Lowest energy at 8 flux quanta per cell in a rectangular lattice with plane group p2mm

A spinless charge in the infinite plane has H = (−i∇ − A)² + V, with

V = −0.1 C₁ + 0.1 C₂ + 0.05 C₃
C₁ = cos x
C₂ = cos x cos y
C₃ = cos 2x

The coordinates are the phases bᵢ·r of the cell's reciprocal basis, so ∇² = ∂x² + 2∂y², with energies in units of ħ²b₁²/2m. Reciprocal vectors G = (h, j) have integer entries, and |G|² = h² + 2j². Lengths are in units of 1/b₁. The field B = curl A is uniform, and B times the cell's area is 2π × 8. Bound the bottom E₀ of the spectrum.

Bounds are rounded outwards (lower ones down, upper ones up) unless marked ≈, and the factors exp(−X/2) and √(1 − exp(−X)) below are rounded up. Percentages come from the printed numbers.

The cell's area is 4π²/√2, so B ≈ 1.8006326, and without V the Landau levels are (2n + 1)B. Term by term V ≥ −(0.1×1 + 0.1×1 + 0.05×1) = −0.25, and subdividing the cell proves V ≥ v = −0.151. Hence E₀ ≥ B + v ≥ 1.649. By the diamagnetic inequality, E₀ is also at least its value with no field, which plane waves put above −0.006. To mix the two, let K = (−i∇ − A)² ≥ B and write H = 0.9K + (0.1K + V). The bracket is at least the bottom of −0.1∇² + V, which plane waves put above −0.043. So E₀ ≥ 0.9B − 0.043 ≥ 1.577, which gains nothing.

Let P project on the lowest Landau level. It turns a wave exp(iG·r) into exp(−X/2) times a unitary, with X = |G|²/2B. These are the waves of V and V²:

wave | G² | sum of coefficients' sizes ≤ | X | exp(−X/2) ≤
C₁ | 1 | 1 | 0.278 | 0.871
C₂ | 3 | 1 | 0.833 | 0.660
C₃ | 4 | 1 | 1.1107 | 0.574
C₄ = cos y | 2 | 1 | 0.555 | 0.758
C₅ = cos 2x cos y | 6 | 1 | 1.666 | 0.435
C₆ = cos 2y | 8 | 1 | 2.22 | 0.330
C₇ = cos 3x | 9 | 1 | 2.50 | 0.287
C₈ = cos 3x cos y | 11 | 1 | 3.05 | 0.218
C₉ = cos 2x cos 2y | 12 | 1 | 3.3322 | 0.189
C₁₀ = cos 4x | 16 | 1 | 4.44 | 0.109

So ‖PVP‖ ≤ 0.1×0.871 + 0.1×0.66 + 0.05×0.574 = 0.1818. Each wave leaks out of the level with amplitude √(1 − exp(−X)), so the squared coupling to higher levels is at most (0.1×0.493 + 0.1×0.752 + 0.05×0.819)² ≤ 0.0274. It's also at most ‖PV²P‖, and
V² = 0.00875 − 0.005 C₁ + 0.005 C₂ + 0.0075 C₃ − 0.01 C₄ − 0.01 C₅ + 0.0025 C₆ − 0.005 C₇ + 0.005 C₈ + 0.0025 C₉ + 0.00125 C₁₀
makes that at most 0.00875 + 0.005×0.871 + 0.005×0.66 + 0.0075×0.574 + 0.01×0.758 + 0.01×0.435 + 0.0025×0.33 + 0.005×0.287 + 0.005×0.218 + 0.0025×0.189 + 0.00125×0.109 ≤ 0.0366. The two blocks of H are at least B − 0.1818 ≥ 1.6188 and 3B + v ≥ 5.2508. The 2×2 matrix with that diagonal and squared coupling 0.0274 gives E₀ ≥ 1.611, which is no improvement. From above, the level's Gaussian state damps each wave by exp(−X). Centred at (0, 1)π, where C₁ ≈ 1.00, C₂ ≈ −1.00 and C₃ ≈ 1.00, it gives E₀ ≤ 1.698.

The unitaries for (1, 0) and (0, 1) commute up to exp(±2πi × 1/8), so they reduce to 8×8 clock and shift matrices, times phases exp(iθ₁) and exp(iθ₂). Now let P keep N levels. At each θ, Ritz's method gives an upper bound. Any E < (2N + 1)B + v is a lower one if no eigenvalue falls below it on subtracting [PV²P − (PVP)²]/[(2N + 1)B + v − E] (Schur). The best state's energy is stationary in θ, so a grid of half-spacing δ misses it by at most ½Σ|V(G)|(|h| + |j|)²δ² ≈ 0.350δ², an allowance that the lower bounds include.

N | (2N + 1)B + v | E₀ ≥ | E₀ ≤ | width/(B − E₀) | allowance for θ | time
1 | 5.25 | 1.69592 | 1.69647 | 0.53% | 1.9×10⁻⁵ | 1.0 s
2 | 8.85 | 1.695984 | 1.696055 | 0.068% | 1.9×10⁻⁵ | 1.3 s
4 | 16.05 | 1.695997 | 1.696023 | 0.025% | 1.9×10⁻⁵ | 2.3 s
8 | 30.46 | 1.695997 | 1.696016 | 0.018% | 1.9×10⁻⁵ | 6.8 s

So 1.695997 ≤ E₀ ≤ 1.696016, and the lattice lowers the energy by between 0.104616 and 0.104636. The lowest level's upper bound alone finds 99.6% of the proved 0.104616. At other fields:

flux quanta | B | E₀ | B − E₀
0 | 0 | [−0.006, −0.005] | [0.005, 0.006]
4 | 0.9003 | [0.823, 0.824] | [0.076, 0.078]
8 | 1.8006326 | [1.695997, 1.696016] | [0.104616, 0.104636]
16 | 3.6013 | [3.474, 3.476] | [0.125, 0.128]